The one-dimensional exponential model of Li₂²⁺

Four electrons on a continuous line repel by w(r) = exp(−r/2), in atomic units. Fixed nuclei of charges 3 and 3 at x = −1.25 and 1.25 attract each with v(x) = −3 exp(−|x + 1.25|/2) − 3 exp(−|x − 1.25|/2). E is the lowest triplet. Nuclear repulsion is not included.

Bounds, including those on v, orbital energies and Onsager's cost, are rounded outwards (lower ones down, upper ones up). Gaps and the percentage recovered come from the printed numbers.

Cutting the line at ±10 with Neumann conditions can only lower E, and v ≥ −0.049 outside. With one, two, three or four electrons out there, their repulsion dropped and the rest bounded as below, the energy is at least −7.754 − 0.049 = −7.803, −5.881 − 2 × 0.049 = −5.979, −3.221 − 3 × 0.049 = −3.368 or −4 × 0.049 = −0.196. So a lower bound for |x| < 10 holds on the whole line, up to −7.803.

At the nuclei, v(1.25) = −3 exp(−1.25) − 3 = −3.860. Inside the cuts, orbitals 1 to 5 have energies of at least −3.221, −2.759, −1.890, −1.291, −0.849. Dropping w gives E ≥ −2 × 3.221 − 2.759 − 1.890 = −11.091.

Onsager: w is positive definite, so the four electrons with countercharges 1.5 and 1.5 at −1.25 and 1.25 have energy ≥ 0, self-terms included. In place of their repulsion, v becomes −1.5 exp(−|x + 1.25|/2) − 1.5 exp(−|x − 1.25|/2), at a cost of ½(4 + 1.5² + 1.5²)w(0) + 2.25w(2.5) ≤ 4.895. The new levels inside the cuts give E ≥ −2 × 1.550 − 1.158 − 0.626 − 4.895 = −9.779, recovering 50% of w's effect (about 2.60).

A preliminary trial state gives E ≤ −8.49. Bazley's inequality w ≥ P[P(w + c)⁻¹P]⁻¹P − c holds for any projection P and shift c > 0. If P keeps the orbital products with energy under the cutoff −8.49 + 6c, all others stay at or above −8.49, and a finite matrix gives the bound. Projected singly, the pairs in the orbitals (1,1,2,3), even or odd under exchange, would trade means for harmonic means:
pair | number | ⟨w⟩ | 1/⟨1/(w + 0.1)⟩ − 0.1
(1,1) even | 1 | 0.606 | 0.527
(1,2) odd | 1.5 | 0.534 − 0.158 ≈ 0.376 | 0.331
(1,2) even | 0.5 | 0.534 + 0.158 ≈ 0.692 | 0.633
(1,3) odd | 1.5 | 0.475 − 0.061 ≈ 0.414 | 0.359
(1,3) even | 0.5 | 0.475 + 0.061 ≈ 0.536 | 0.386
(2,3) odd | 1 | 0.457 − 0.096 ≈ 0.361 | 0.265
First order is about −11.091 + 0.606 + 1.5 × 0.376 + 0.5 × 0.692 + 1.5 × 0.414 + 0.5 × 0.536 + 0.361 ≈ −8.325. The cutoff −7.89 keeps 60 triplets and gives −8.520. The best trial state's main configurations in the first eight orbitals have these uncertified weights.
orbitals | energy | in that matrix's lowest state | in the best trial state
(1,1,2,3) | −2 × 3.221 − 2.759 − 1.890 = −11.091 | 0.8411 | 0.8358
(1,1,2,5) | −2 × 3.221 − 2.759 − 0.849 = −10.050 | 0.1000 | 0.1020
(1,1,3,4) | −2 × 3.221 − 1.890 − 1.291 = −9.623 | 0.0321 | 0.0348
(1,2,2,4) | −3.221 − 2 × 2.759 − 1.291 = −10.030 | 0.0148 | 0.0144
(1,2,3,3) | −3.221 − 2.759 − 2 × 1.890 = −9.760 | 0.0081 | 0.0077
(1,2,3,5) | −3.221 − 2.759 − 1.890 − 0.849 = −8.719 | 0.0016 | 0.0018
(2,2,3,4) | −2 × 2.759 − 1.890 − 1.291 = −8.699 | 0.0012 | 0.0013
all others | – | 0.0011 | 0.0022

Rayleigh–Ritz with walls at ±10 gives upper bounds, and gaps are relative to w's effect, 2.60.
c | cutoff | Neumann states | lower | upper | gap | time
0.1 | −7.89 | 60 | −8.520 | −8.492 | 1.1% | 0.10 s
0.3 | −6.69 | 183 | −8.5045 | −8.4946 | 0.38% | 0.18 s
0.7 | −4.29 | 1011 | −8.4985 | −8.4956 | 0.11% | 1.3 s
So −8.4985 ≤ E ≤ −8.4956. The trial state has ⟨Σw⟩ ≈ 2.40 and largest natural occupations 1.981, 1.014, 0.984, 0.018, with 2.00 and 2.00 electrons nearest to x = −1.25 and 1.25.

Moving the two nuclei gives:
distance | nuclear repulsion | that plus E
1.5 | 9w(1.5) = 4.2513 | [−5.2745, −5.2709]
2 | 9w(2) = 3.3109 | [−5.6887, −5.6832]
2.5 | 9w(2.5) = 2.57854 | [−5.9200, −5.9170]
3 | 9w(3) = 2.0082 | [−6.0471, −6.0426]
4 | 9w(4) = 1.2180 | [−6.1502, −6.1410]
The total falls at each step outwards.